A bulk donor with spin–orbit coupling along one axis, in a Zeeman field

In effective atomic units, H = ½p² + 1.5σ_yp_z − 0.05σ_z − 1/r, with Pauli matrices σ. Enclose E, the lowest level with L_z = m = 1 and odd parity under z → −z combined with σ_z, in the 3D continuum.

Bounds, including intermediate ones, are rounded outwards (lower ones down, upper ones up). Gaps and percentages come from the printed numbers.

Without the attraction, H₀ has the lowest band ½p² − √((1.5p_z)² + 0.05²). At its minimum the spin makes an angle with the field whose cosine is 1/45, and the energy is E₀ = −1.5²/2 − 0.05²/4.5 ≈ −1.12556.

Absorbing the coupling into a matrix gauge field costs at most 2.25/2, so the diamagnetic inequality at m = 1 gives E ≥ −0.125 − 1.125 − 0.05 = −1.3. Giving 0.125p² to the attraction puts its lowest level in this sector, n = 2, at −0.125/0.25. Then the band of H₀ − 0.125p² starts at −1.5²/1.5 − 0.75·0.05²/4.5 ≥ −1.5005. Together, E ≥ −2.0005. From above, the trial function r e^(−λr) with nℓ, spin = 2p, ↓ has ⟨H⟩ = 0.5λ² − 0.5λ + 0.05, and λ = 0.5 gives E ≤ −0.075.

To prove E ≥ ε, show that H − ε has no negative eigenvalue. For a share t of the kinetic energy, write H − ε = [t(p² + λ²)/2 − 1/r] + W. The bracket is diagonal in the Sturmians, which are Coulomb functions with the common exponent λ and ⟨1/r⟩ = 1. Its entries are tλn − 1, with n = radial nodes + ℓ + 1, so only the first few are negative. If W ≥ 0, then W ≥ WP(PWP)⁻¹PW for any projector P (Aronszajn), and with P on a few Sturmians that leaves a finite matrix. For one function φ, with w = ⟨s, Wφ⟩ on each Sturmian s, the determinant changes sign, so that one negative eigenvalue is lifted, if ⟨φ, Wφ⟩ + Σw²/(tλn − 1) < 0. Sturmians left out of a table have w = 0.

Take t = 0.2, λ = 1.8 and ε = −1.74. Then the band of H₀ − 0.1p² starts at −1.5²/1.6 − 0.8·0.05²/4.5 ≥ −1.40670. That is at least ε + tλ²/2 = −1.416, so W ≥ 0. For the single Sturmian φ with nℓ, spin = 2p, ↓,
  Wφ = [2.88/r + 0.12 + 1.5σ_yp_z − 0.05σ_z]φ.
The table has each operator's element between s and φ at λ = 1. By scaling, w is their sum with the weights 0.12/1.8 ≈ 0.066667, 1.5 and −0.05/1.8 ≈ −0.027778, plus 2.88 for s = φ.
s (nℓ, spin) | overlap | σ_yp_z | σ_z | w | tλn − 1 | w²/(tλn − 1)
2p, ↓ | 2 | 0 | −2 | 3.069 | −0.28 | −33.64
3p, ↓ | −1 | 0 | 1 | −0.09445 | 0.08 | 0.1115
3d, ↑ | 0 | 1 | 0 | 1.500 | 0.08 | 28.13
The last column and ⟨φ, Wφ⟩ = 3.069 add up to −2.3 < 0. That lifts the bracket's only negative entry, so E ≥ −1.74.

Now P takes all Sturmians with n ≤ N. The upper bound is Rayleigh–Ritz's in the same shells, with its own λ, and both are checked in interval arithmetic.
N | functions | λ | t | lower | upper | gap/binding | seconds, given λ
2 | 1 | 1.9 | 0.19 | −1.74 | 0.0 | 14 | 0.009
3 | 3 | 1.8 | 0.16 | −1.60 | −0.53 | 8.6 | 0.009
4 | 6 | 1.7 | 0.14 | −1.52 | −0.81 | 5.7 | 0.009
6 | 15 | 1.7 | 0.1 | −1.42 | −1.07 | 2.8 | 0.01
8 | 28 | 1.7 | 0.08 | −1.350 | −1.174 | 1.4 | 0.01
11 | 55 | 1.7 | 0.063 | −1.296 | −1.227 | 0.55 | 0.01
15 | 105 | 1.5 | 0.059 | −1.263 | −1.2456 | 0.14 | 0.02
21 | 210 | 1.5 | 0.054 | −1.25128 | −1.25014 | 0.0091 | 0.05
29 | 406 | 1.5 | 0.054 | −1.250530 | −1.2505112 | 1.5e-4 | 0.2
36 | 630 | 1.5 | 0.054 | −1.25051919 | −1.25051876 | 3.4e-6 | 0.5
With E₀ = −1013/900, the binding energy obeys 0.12496320 ≤ E₀ − E ≤ 0.12496364, and relative gaps use its lower end. The earlier lower bounds fall short of the best upper one by 40% (diamagnetic inequality), 600% (shared kinetic energy) and 392% (one-function projection).

Perturbation theory from −1/8 adds 0.05 at first order, and −1.125 (ℓ = 2) at second order. Its total, −1.2000, is above the best upper bound by 40% of the binding energy.

Keeping only the lowest angular momenta, at N = 21 and the same λ, with t searched afresh:
max ℓ | its weight in ψ at N = 36 (uncertified) | lower | upper
1 | 0.0211 | −1.76 | 0.0
2 | 0.0677 | −1.61 | −0.54
3 | 0.1056 | −1.52 | −0.83
4 | 0.1357 | −1.45 | −0.99
5 | 0.1337 | −1.42 | −1.09

The best Ritz function's moments (uncertified), with the first trial's in brackets, are ⟨1/r⟩ ≈ 0.250 (0.250), ⟨r⟩ ≈ 5.00 (5.00), ⟨σ_yp_z⟩ ≈ −1.50 (0) and ⟨σ_z⟩ ≈ 0.0218 (−1.00).

Other levels, bounded the same way:
sector | level | lower | upper | level − E ≥ | ≤
m = 0, even parity | 1 | −1.63041 | −1.63039 | −0.37990 | −0.37987
m = 0, odd parity | 1 | −1.62094 | −1.62092 | −0.37043 | −0.37040
m = 1, even parity | 1 | −1.25063 | −1.25061 | −0.00012 | −0.00009

The sector's lowest level of H + gσ_z is concave in g, and its slope is the mean ⟨σ_z⟩. So the chords between lower bounds at ±g and E ≤ −1.25051876 enclose that mean.
g | lower at g | lower at −g | mean ≥ | ≤
0.01 | −1.25032437 | −1.25075951 | 0.0194 | 0.0241
0.002 | −1.25047659 | −1.25056361 | 0.0210 | 0.0225
0.0002 | −1.25051485 | −1.25052355 | 0.0195 | 0.0240